17 strictly correlated electrons in a Gaussian cloud

In continuous three-dimensional space, 17 electrons have a density ρ ∝ exp(−r²). Pairs at distance d repel with w = exp(−d/5)/d. V is the least mean repulsion of any plan, a joint distribution of the 17 positions with density ρ.

Bounds on V are rounded outwards (lower ones down, upper ones up), and percentages come from the printed numbers unless stated otherwise.

A first bound uses only ∫r²ρ = 17·1.5 = 25.5. As Σ_{i<j} d² = 17Σ|r_i|² − |Σr_i|², the mean d² of the 136 pairs is at most (1/8)·25.5 = 3.1875, and since w is falling and convex in d², V is at least 136 times w at that d²: V ≥ 53.3.

Upper bounds. The mean number N(r) within r is 1, 2, … at r = 0.445, 0.575, 0.674, 0.759, 0.836, 0.910, 0.981, 1.05, 1.12, 1.20, 1.28, 1.36, 1.46, 1.57, 1.71, 1.93. Cut ρ into 1700 thin shells of equal weight, deal them into 100 equally likely configurations, optimize each one's angles and rotate it at random. Placing electrons at N(r) = t, 1 + t, 2 + t, … for 0 < t < 1 gives V ≤ 69.931, the zigzag t, 2 − t, 2 + t, 4 − t, 4 + t, … gives 69.841, and annealing the deal gives 69.814 (27 s).

Lower bounds. Suppose w ≥ g = u(r) + u(r′) + Σ_{l≤L} K_l(r, r′) P_l(cos θ) at all radii and mutual angles θ, where each kernel K_l is positive semidefinite. Summed over all pairs and self-pairs, its term is a sum of squared multipole moments, which average at least those of ρ (zero for l > 0). So V ≥ 16∫ρu + ½∬ρρK₀ − ½Σ∫ρK_l(r, r). A semidefinite program finds g in 20 radial splines, and interval arithmetic checks it everywhere, lowering it slightly where needed. Gaps to the best plan are relative to its repulsion:
L | unknowns | V ≥ | gap | time | g at r = r′ = 1.1
0 | 210 | 44.192 | 37% | 5 s | 0.293
1 | 420 | 63.530 | 9.0% | 8 s | 0.469 + 0.269 cos θ
2 | 630 | 67.680 | 3.1% | 10 s | 0.528 + 0.363 cos θ + 0.128 P₂
3 | 840 | 69.413 | 0.57% | 11 s | 0.568 + 0.438 cos θ + 0.216 P₂ + 0.080 P₃
4 | 1050 | 69.720 | 0.13% | 14 s | 0.586 + 0.472 cos θ + 0.262 P₂ + 0.116 P₃ + 0.032 P₄
6 | 1470 | 69.732 | 0.12% | 20 s | 0.591 + 0.484 cos θ + 0.279 P₂ + 0.131 P₃ + 0.044 P₄ + 0.007 P₅
8 | 1890 | 69.733 | 0.12% | 27 s | 0.591 + 0.483 cos θ + 0.278 P₂ + 0.130 P₃ + 0.044 P₄ + 0.007 P₅
Terms of g under 0.0005 in size are left out.

So 69.733 ≤ V ≤ 69.814. What follows is uncertified. In the best plan, multipole fluctuations account for 6% of the unrounded gap (l = 1), 9% (l = 2), 9% (l = 3), 2% (l = 4) and 4% (l = 5). The rest is any other l, w − g on the plan's pairs, and discretization.

The bound's derivative approximates the Kantorovich potential v = δV/δρ; a trap −v would balance the repulsion. The last three columns are averages over the best plan, for an electron at r and for the count within r:
r | N(r) | ρ | v − v(2.3) | outward force | distance to nearest neighbour | count's variance
0.25 | 0.19 | 2.9 | 8.91 | 2.7 | 0.78 | 0.2
0.37 | 0.60 | 2.7 | 8.53 | 3.7 | 0.78 | 0.2
0.61 | 2.33 | 2.1 | 7.46 | 5.1 | 0.80 | 0.5
0.77 | 4.14 | 1.7 | 6.60 | 5.7 | 0.83 | 0.1
0.9 | 5.87 | 1.4 | 5.85 | 5.8 | 0.89 | 0.8
1 | 7.27 | 1.1 | 5.27 | 5.7 | 0.90 | 0.4
1.2 | 10.02 | 0.72 | 4.15 | 5.4 | 0.97 | 0.5
1.3 | 11.28 | 0.56 | 3.63 | 5.1 | 0.99 | 0.8
1.4 | 12.41 | 0.43 | 3.14 | 4.8 | 1.0 | 0.9
1.7 | 14.91 | 0.17 | 1.85 | 3.8 | 1.2 | 0.9
2.1 | 16.46 | 0.037 | 0.522 | 2.8 | 1.4 | 0.2
2.3 | 16.76 | 0.015 | 0 | 2.4 | 1.6 | 0.2

How closely the rounded series for g follow w at r = r′ = 1.1:
θ | w | L = 1 | L = 2 | L = 4 | L = 8
15° | 3.288 | 0.729 | 0.994 | 1.393 | 1.446
30° | 1.567 | 0.702 | 0.922 | 1.197 | 1.225
45° | 1.004 | 0.659 | 0.817 | 0.952 | 0.959
60° | 0.730 | 0.604 | 0.694 | 0.729 | 0.729
75° | 0.571 | 0.539 | 0.571 | 0.568 | 0.569
90° | 0.471 | 0.469 | 0.464 | 0.467 | 0.469
105° | 0.404 | 0.399 | 0.383 | 0.404 | 0.404
120° | 0.359 | 0.335 | 0.331 | 0.359 | 0.358
150° | 0.308 | 0.236 | 0.294 | 0.304 | 0.307
180° | 0.293 | 0.200 | 0.293 | 0.292 | 0.293

Each program's dual is a relaxed pair distribution. In any plan 17 + 2⟨Σ_{i<j} P_l(cos θ)⟩ is a mean square, but these distributions need to keep it nonnegative only for l ≤ L:
l | L = 1 | L = 2 | L = 4 | L = 8 | plan
1 | 0.2 | 0.04 | 0.1 | 0.1 | 0.1
2 | −115 | 1.6 | 0.2 | 0.2 | 0.2
3 | 40 | −110 | 4 | 4 | 5
4 | 110 | 113 | 4 | 5 | 4
5 | −11 | 7 | −11 | 1.1 | 1.8
6 | −53 | 84 | 85 | 64 | 64